The order of 3 forms of C₅H₄ClN, by two-sided energy bounds

A. 2-Chloropyridine, C₅H₄ClN, is the planar ring N–C(Cl)–CH–CH–CH–CH, numbered 1 to 6 in that order, with Cl7 on C2. The ring atoms lie on a circle in the yz plane, with z pointing from its centre to N1 and numbers increasing from +z towards +y, and outside bonds are radial. It has N1–C2 = 1.31, C2–C3 = 1.40, C3–C4 = 1.40, C4–C5 = 1.40, C5–C6 = 1.40, C6–N1 = 1.33, C2–Cl7 = 1.75 and C–H = 1.09 Å. Its state is the lowest ¹A′ in Cs, from π₁² π₂² π₃² π₄².
B. 3-Chloropyridine, C₅H₄ClN, is the planar ring N–CH–C(Cl)–CH–CH–CH, numbered 1 to 6 in that order, with Cl7 on C3. The ring atoms lie on a circle in the yz plane, with z pointing from its centre to N1 and numbers increasing from +z towards +y, and outside bonds are radial. It has N1–C2 = 1.33, C2–C3 = 1.40, C3–C4 = 1.40, C4–C5 = 1.40, C5–C6 = 1.40, C6–N1 = 1.33, C3–Cl7 = 1.74 and C–H = 1.09 Å. Its state is the lowest ¹A′ in Cs, from π₁² π₂² π₃² π₄².
C. 4-Chloropyridine, C₅H₄ClN, is the planar ring N–CH–CH–C(Cl)–CH–CH, numbered 1 to 6 in that order, with Cl7 on C4. The ring atoms lie on a circle in the yz plane, with z pointing from its centre to N1 and numbers increasing from +z towards +y, and outside bonds are radial. Its bonds, and their symmetric copies, are N1–C2 = 1.33, C2–C3 = 1.40, C3–C4 = 1.40, C4–Cl7 = 1.74 and C–H = 1.09 Å. Its state is the lowest ¹A₁ in C₂v, from π₁² π₂² π₃² π₄².

At each geometry Ĥ is the Coulomb Hamiltonian of 8 π electrons (50 more are frozen) in 7 orbitals: the highest occupied π orbitals of restricted Hartree–Fock in cc-pVDZ, and the virtual combinations that complete the STO-3G π space by largest overlap. Its rounded integrals define a finite-basis problem, not the continuum one. Bound the energy differences, in mEh, from k Lanczos steps on each Hartree–Fock (HF) determinant. Bounds are rounded outwards. Widths are taken from the printed bounds; other table entries, intermediate steps and diagnostics use unrounded values.

As exceptions, Ritz differences, bounds on differences and percentages based on them come from bounds that are already rounded. The percentage after “at least” is rounded down.

Count each spectrum from its own HF energy (−705.633 Eh for A), so that the first Lanczos element is a₁ = 0. Later diagonal elements are a_k, and off-diagonal ones b_k. β is the second level rounded down, proved by an untimed Cholesky factorization of the whole matrix with its lowest state lifted. Percentages are the largest uncertified weights of excitations.
form | HF energy | states | second level | β | largest part of b₁² | b₁ | a₂ | b₂
A | 0 | 490 | 45% π₄ → π₅ | 170 | 16% π₃ π₄ → π₅ π₆ | 234.79 | 865.01 | 399.13
B | 2.18574 | 490 | 39% π₄ → π₅ | 167 | 15% π₃ π₄ → π₅ π₆ | 235.24 | 857.68 | 399.26
C | 1.97986 | 260 | 37% π₃ → π₅ | 296 | 15% π₃ π₄ → π₅ π₆ | 234.90 | 859.07 | 399.51

The lowest Ritz value U is an upper bound, and Temple's U − σ²/(β − U) a lower one. Lehmann's, the best from the same moments, is the lowest level after adding the diagonal element that makes β an eigenvalue. Take k = 2. For A, U = 865.01/2 − √(865.01²/4 + 234.79²) ≈ −59.62, with the residual σ = 399.13×59.62/√(234.79² + 59.62²) = 98.23, so Temple gives −59.62 − 98.23²/229.62 ≈ −101.7. Lehmann's extra element is 170 + 399.13²/(865.01 − 170 + 234.79²/170) = 326.3, which gives −94.8. For B, U = 857.68/2 − √(857.68²/4 + 235.24²) ≈ −60.28, with the residual σ = 399.26×60.28/√(235.24² + 60.28²) = 99.11, so Temple gives −60.28 − 99.11²/227.28 > −103.6. Lehmann's extra element is 167 + 399.26²/(857.68 − 167 + 235.24²/167) = 323.0, which gives −96.5.

To enclose the difference between B and A (uncertified, 1.253), start from that of the HF energies, add a bound on the first one's correlation energy, and subtract the opposite bound on the second's. The correlation energies shown use Lehmann's bound:
k | ms | correlation, A | correlation, B | Ritz difference (no bound) | Temple | Lehmann | width/difference
1 | 0.6 | [−324.3, 0] | [−331.4, 0] | 2.2 | [−329.3, 326.5] | [−329.3, 326.5] | 520
2 | 0.9 | [−94.8, −59.6] | [−96.5, −60.2] | 1.6 | [−41.9, 43.7] | [−34.8, 36.8] | 57
3 | 1 | [−76.3, −68.0] | [−77.5, −68.9] | 1.29 | [−11.3, 13.4] | [−7.4, 9.6] | 14
4 | 1 | [−71.7, −69.9] | [−72.6, −70.9] | 1.19 | [−1.2, 3.6] | [−0.6, 3.0] | 2.9
6 | 2 | [−70.423, −70.369] | [−71.354, −71.306] | 1.25 | [1.185, 1.322] | [1.200, 1.303] | 0.082
8 | 2 | [−70.394, −70.385] | [−71.325, −71.319] | 1.25 | [1.240, 1.267] | [1.245, 1.261] | 0.013
10 | 2 | [−70.390, −70.388] | [−71.323, −71.321] | 1.25 | [1.250, 1.255] | [1.250, 1.255] | 0.0040

Against the uncertified −70.39 and −71.32, the printed upper bounds at k = 4 are off by 0.49 and 0.42, which cancel to 0.07 in their difference. In the enclosure they add, along with Lehmann's 1.31 and 1.28, to 3.5 before its own rounding. The first row to prove that B lies above A is k = 6. Correlation within this space lowers the difference by at least 42%.

form | largest weights (uncertified) | correlation, k = 10 | above A | kJ/mol | CCSD(T), kJ/mol
A | 90% RHF and 2.1% π₃ π₄ → π₅ π₆ | [−70.390, −70.388] | 0 | 0 | 0
B | 90% RHF and 1.6% π₃ π₄ → π₅ π₆ | [−71.323, −71.321] | [1.250, 1.255] | [3.28, 3.30] | 3.7
C | 90% RHF and 2.1% π₃ π₄ → π₅ π₆ | [−71.068, −71.067] | [1.299, 1.303] | [3.41, 3.43] | 3.9

The last column, uncertified, correlates the valence electrons in all of cc-pVDZ. It puts B 12% above the middle of its interval, an effect of the small space that the bounds do not cover.